Density-matrix bounds for the H₆²⁺ ring as it expands, (4e, 6o)

The 6 protons lie in order on a regular polygon with the side r = 1, 1.3, 1.6, 2, 2.5 and 3 Å. At each point H is the Coulomb Hamiltonian of 4 electrons in the 6 natural orbitals of a ¹Ag CASSCF/cc-pVDZ solution. This finite model is defined by its integrals in double precision, and its lower bounds say nothing about the continuum.

Orbitals at 1 Å (D2h labels; main atomic weights):
1 (ag): σ; H2/H3/H5/H6 1s 64%, H1/H4 1s 31%
2 (b₁u): σ; H1/H4 1s 56%, H2/H3/H5/H6 1s 42%
3 (b₂u): σ
4 (b₃g): σ*
5 (ag): σ*; H1/H4 1s 57%, H2/H3/H5/H6 1s 32%, non-valence 11%
6 (b₁u): σ*; H2/H3/H5/H6 1s 50%, H1/H4 1s 29%, non-valence 21%

E(r) is H's lowest singlet eigenvalue, in millihartree (mEh) from −1.927 hartree. The correlation energy will mean its depth below the restricted Hartree–Fock solution of H that is reached from Φ, the closed-shell determinant of these orbitals with most weight in that state. How do the lower bounds hold up along this path, and do MP2 or coupled cluster fall below them?

Energy bounds are rounded outwards (lower ones down, upper ones up), and MP2, CCSD and CCSD(T) energies towards E. The bounds' gaps, and the percentages that follow, come from the printed numbers.

⟨H⟩ is linear in the one- and two-electron density matrices (the moments), so its minimum under conditions that every state obeys is a lower bound, here certified in interval arithmetic. The minimizing moments are called the optimum. With annihilators a, occupations n = a†a and their total N, ⟨B†B⟩ ≥ 0 for any linear combination B of monomials aa (D), a†a† (Q) or a†a (G). For aaa (T1) or a†aa (T2), the three-electron terms cancel in ⟨B†B + BB†⟩ ≥ 0. The moments are spin-invariant, and obey the sum rules ⟨X(N − 4)⟩ = ⟨XS_z⟩ = 0 for X = 1 or a†a.

Full CI gives the trial state Ψ (¹Ag), which is numerically exact, so the gaps below are the lower bounds' own slack.
r | natural occupations | weight of Φ | correlation energy | E ≤
1 Å | 1.93 1.14 0.85 0.06 0.01 0.00 | 0.54 | 126 | −130.216
1.3 Å | 1.87 1.20 0.79 0.12 0.02 0.01 | 0.55 | 146 | −163.724
1.6 Å | 1.78 1.26 0.73 0.18 0.03 0.02 | 0.54 | 165 | −126.07
2 Å | 1.24 1.13 1.13 0.24 0.24 0.02 | 0.28 | 362 | −71.92
2.5 Å | 1.12 1.09 1.09 0.33 0.33 0.03 | 0.29 | 353 | −32.63
3 Å | 1.08 1.04 1.04 0.39 0.39 0.06 | 0.27 | 363 | −12.94

Lower bounds, with each gap as a share of the correlation energy:
r | DQ | DQG | DQG+T1 | DQG+T1+T2
1 Å | −295.0 (131%) | −142.17 (9.5%) | −135.98 (4.6%) | −130.714 (0.40%)
1.3 Å | −349.3 (127%) | −181.01 (12%) | −173.67 (6.8%) | −165.049 (0.91%)
1.6 Å | −333 (125%) | −148.7 (14%) | −141.06 (9.1%) | −130.41 (2.6%)
2 Å | −299 (63%) | −100.2 (7.8%) | −93.0 (5.8%) | −83.53 (3.2%)
2.5 Å | −247 (61%) | −54.9 (6.3%) | −50.29 (5.0%) | −41.12 (2.4%)
3 Å | −206.0 (53%) | −33.7 (5.7%) | −32.52 (5.4%) | −24.53 (3.2%)
mean seconds | 0.03 | 0.04 | 0.07 | 0.2

Next is the DQG optimum, uncertified. An eigenvalue is the least value of a condition's mean square over B with coefficients of norm 1 (– if above −10⁻⁵). At 1.6 Å, 2 Å, 2.5 Å and 3 Å another singlet is so close that the optimum may resemble a mixture of states.
r | DQG gap | largest difference from Ψ's occupations | T1 eigenvalue | T2 eigenvalue | gap closed by T1
1 Å | 11.954 | 0.026 | −0.015 | −0.022 | 52%
1.3 Å | 17.286 | 0.048 | −0.026 | −0.039 | 42%
1.6 Å | 22.63 | 0.14 | −0.038 | −0.068 | 34%
2 Å | 28.28 | 0.32 | −0.054 | −0.12 | 25%
2.5 Å | 22.27 | 0.26 | −0.070 | −0.11 | 21%
3 Å | 20.76 | 0.16 | −0.066 | −0.14 | 5.7%

At 1 Å, Ψ has the leading weights |220000⟩ 0.539, |202000⟩ 0.397, |111100⟩ 0.053 (digits are occupations of that point's natural orbitals, in order). The DQG optimum violates T2, for example on orbitals 2, 3 [σ] and 4, 5 [σ*]. Take B₁ = a†₄↓a₅↑a₂↑ and B₂ = a†₅↓a₅↑a₃↑ (braces are anticommutators).
rounded mean of | Ψ | DQG
{B₁†, B₁} = n₂↑(1−n₄↓)n₅↑ + (1−n₂↑)n₄↓(1−n₅↑) = n₄↓ − n₂↑n₄↓ + n₂↑n₅↑ − n₄↓n₅↑ | 0.0084 | 0.0065
{B₂†, B₂} = n₃↑n₅↑(1−n₅↓) + (1−n₃↑)(1−n₅↑)n₅↓ | 0.0012 | 0.0003
{B₁†, B₂} = −[n₅↑ + (1−n₅↑)]a†₂↑a†₅↓a₄↓a₃↑ = −a†₂↑a†₅↓a₄↓a₃↑ | −0.0006 | −0.0068
In the last column the cross term's size exceeds the Cauchy–Schwarz limit √(0.0065×0.0003) = 0.0014. For B = B₁ + B₂, ⟨B†B + BB†⟩ = 0.0065 + 0.0003 − 2×0.0068 = −0.0068, against 0.0084 in Ψ. Alone, this 2×2 block gives E ≥ −141.44, closing 6.1% of the gap.

That optimum also violates T1, for example on orbitals 1, 2, 3 [σ] and 4, 5 [σ*]. Take B₁ = a₅↑a₄↑a₂↓, B₂ = a₅↑a₄↓a₂↑ and B₃ = a₅↑a₃↑a₁↓.
rounded mean of | Ψ | DQG
{B₁†, B₁} = n₂↓n₄↑n₅↑ + (1−n₂↓)(1−n₄↑)(1−n₅↑) = 1 − n₂↓ − n₄↑ − n₅↑ + n₂↓n₄↑ + n₂↓n₅↑ + n₄↑n₅↑ | 0.4195 | 0.4154
{B₂†, B₂} = n₂↑n₄↓n₅↑ + (1−n₂↑)(1−n₄↓)(1−n₅↑) | 0.4197 | 0.4053
{B₃†, B₃} = n₁↓n₃↑n₅↑ + (1−n₁↓)(1−n₃↑)(1−n₅↑) | 0.0257 | 0.0128
{B₁†, B₂} = [n₅↑ + (1−n₅↑)]a†₂↓a†₄↑a₄↓a₂↑ = a†₂↓a†₄↑a₄↓a₂↑ | −0.0174 | −0.0160
{B₁†, B₃} = [n₅↑ + (1−n₅↑)]a†₂↓a†₄↑a₃↑a₁↓ = a†₂↓a†₄↑a₃↑a₁↓ | −0.0907 | −0.0737
{B₂†, B₃} = [n₅↑ + (1−n₅↑)]a†₂↑a†₄↓a₃↑a₁↓ = a†₂↑a†₄↓a₃↑a₁↓ | 0.0451 | 0.0404
For B = B₁ − B₂ + 7B₃, the last column gives ⟨B†B + BB†⟩ = 0.4154 + 0.4053 + 49×0.0128 + 2×0.0160 − 14×0.0737 − 14×0.0404 = −0.1175, against 0.2321 in Ψ. Alone, this 3×3 block gives E ≥ −141.58, closing 4.9% of the gap.

At 2 Å, where the DQG gap is largest in mEh, Ψ has the leading weights |022000⟩ 0.278, |220000⟩ 0.201, |202000⟩ 0.201. The DQG optimum violates T1, for example on orbitals 1, 2, 3 [σ] and 4 [σ*]. Take B₁ = a₄↑a₃↓a₃↑, B₂ = a₄↑a₂↓a₂↑ and B₃ = a₄↑a₁↓a₁↑.
rounded mean of | Ψ | DQG
{B₁†, B₁} = n₃↑n₃↓n₄↑ + (1−n₃↑)(1−n₃↓)(1−n₄↑) = 1 − n₃↑ − n₃↓ − n₄↑ + n₃↑n₃↓ + n₃↑n₄↑ + n₃↓n₄↑ | 0.324 | 0.244
{B₂†, B₂} = n₂↑n₂↓n₄↑ + (1−n₂↑)(1−n₂↓)(1−n₄↑) | 0.318 | 0.243
{B₃†, B₃} = n₁↑n₁↓n₄↑ + (1−n₁↑)(1−n₁↓)(1−n₄↑) | 0.359 | 0.152
{B₁†, B₂} = [n₄↑ + (1−n₄↑)]a†₃↑a†₃↓a₂↓a₂↑ = a†₃↑a†₃↓a₂↓a₂↑ | 0.172 | −0.103
{B₁†, B₃} = [n₄↑ + (1−n₄↑)]a†₃↑a†₃↓a₁↓a₁↑ = a†₃↑a†₃↓a₁↓a₁↑ | −0.269 | −0.121
{B₂†, B₃} = [n₄↑ + (1−n₄↑)]a†₂↑a†₂↓a₁↓a₁↑ = a†₂↑a†₂↓a₁↓a₁↑ | −0.269 | −0.121
For B = B₁ + B₂ + B₃, the last column gives ⟨B†B + BB†⟩ = 0.244 + 0.243 + 0.152 − 2×0.103 − 2×0.121 − 2×0.121 = −0.051, against 0.269 in Ψ. Alone, this 3×3 block gives E ≥ −99.7, closing 1.8% of the gap.

That optimum also violates T2, for example on orbitals 1, 2 [σ] and 5 [σ*]. Take B₁ = a†₂↓a₂↑a₁↑ and B₂ = a†₁↓a₅↑a₁↑.
rounded mean of | Ψ | DQG
{B₁†, B₁} = n₁↑n₂↑(1−n₂↓) + (1−n₁↑)(1−n₂↑)n₂↓ = n₂↓ + n₁↑n₂↑ − n₁↑n₂↓ − n₂↑n₂↓ | 0.039 | 0.229
{B₂†, B₂} = n₁↑(1−n₁↓)n₅↑ + (1−n₁↑)n₁↓(1−n₅↑) | 0.041 | 0.007
{B₁†, B₂} = −[n₁↑ + (1−n₁↑)]a†₁↓a†₂↑a₅↑a₂↓ = −a†₁↓a†₂↑a₅↑a₂↓ | 0.002 | 0.083
In the last column the cross term's size exceeds the Cauchy–Schwarz limit √(0.229×0.007) = 0.040. For B = B₁ − 2B₂, ⟨B†B + BB†⟩ = 0.229 + 4×0.007 − 4×0.083 = −0.075, against 0.195 in Ψ. Alone, this 2×2 block gains next to nothing.

At 3 Å, Ψ has the leading weights |022000⟩ 0.270, |220000⟩ 0.111, |202000⟩ 0.111. The DQG optimum violates T2, for example on orbitals 1, 2, 3 [σ] and 4, 5 [σ*]. Take B₁ = a†₃↓a₄↑a₁↑ and B₂ = a†₂↓a₅↑a₁↑.
rounded mean of | Ψ | DQG
{B₁†, B₁} = n₁↑(1−n₃↓)n₄↑ + (1−n₁↑)n₃↓(1−n₄↑) = n₃↓ − n₁↑n₃↓ + n₁↑n₄↑ − n₃↓n₄↑ | 0.415 | 0.009
{B₂†, B₂} = n₁↑(1−n₂↓)n₅↑ + (1−n₁↑)n₂↓(1−n₅↑) | 0.415 | 0.009
{B₁†, B₂} = −[n₁↑ + (1−n₁↑)]a†₂↓a†₄↑a₅↑a₃↓ = −a†₂↓a†₄↑a₅↑a₃↓ | −0.028 | −0.061
In the last column the cross term's size exceeds the Cauchy–Schwarz limit √(0.009×0.009) = 0.009. For B = B₁ + B₂, ⟨B†B + BB†⟩ = 0.009 + 0.009 − 2×0.061 = −0.104, against 0.774 in Ψ. Alone, this 2×2 block gains next to nothing.

MP2, CCSD (iterated from the CISD amplitudes) and CCSD(T) are floating-point values for the same H, on the restricted Hartree–Fock solution that Φ relaxes to. A value below a lower bound is marked with the first rung that shows it. A – means that the method was not run, the reference being too poor, or did not converge. A ? means that the printed bounds do not decide. Unmarked values lie above E.
r | HOMO–LUMO gap (hartree) | MP2 | CCSD | CCSD(T)
1 Å | 0.31 | −72.5 | −131.54 < DQG+T1+T2 | −133.0 < DQG+T1+T2
1.3 Å | 0.25 | −102.9 | −165.22 < DQG+T1+T2 | −167.5 < DQG+T1+T2
1.6 Å | 0.21 | −63.9 | −126.98 ? | −130.2 ?
2 Å | 0.07 | −58.7 | – | –
2.5 Å | 0.07 | −77.6 < DQG | – | –
3 Å | 0.07 | −142.3 < DQG | – | –
CCSD is below this H's exact energy at 1 Å and 1.3 Å, at 1 Å by at least −130.714 − (−131.54) = 0.826 mEh (0.66% of the correlation energy). CCSD(T) is below this H's exact energy at 1 Å and 1.3 Å, at 1.3 Å by at least −165.049 − (−167.5) = 2.451 mEh (1.7% of the correlation energy). MP2 is below this H's exact energy at 2.5 Å and 3 Å, at 3 Å by at least −24.53 − (−142.3) = 117.77 mEh (32% of the correlation energy).

One point's lower bound and another's upper bound enclose E(3 Å) − E(1.3 Å), which the trial energies put at 150.784.
conditions | at least | at most | width over that
DQG | −33.7 − (−163.724) = 130.024 | −12.94 − (−181.01) = 168.07 | 25%
DQG+T1 | −32.52 − (−163.724) = 131.204 | −12.94 − (−173.67) = 160.73 | 20%
DQG+T1+T2 | −24.53 − (−163.724) = 139.194 | −12.94 − (−165.049) = 152.109 | 8.6%
DQG proves that 1.3 Å is the lowest of these points in this orbital space, whereas DQ cannot rule out 1 Å, 1.6 Å, 2 Å, 2.5 Å or 3 Å.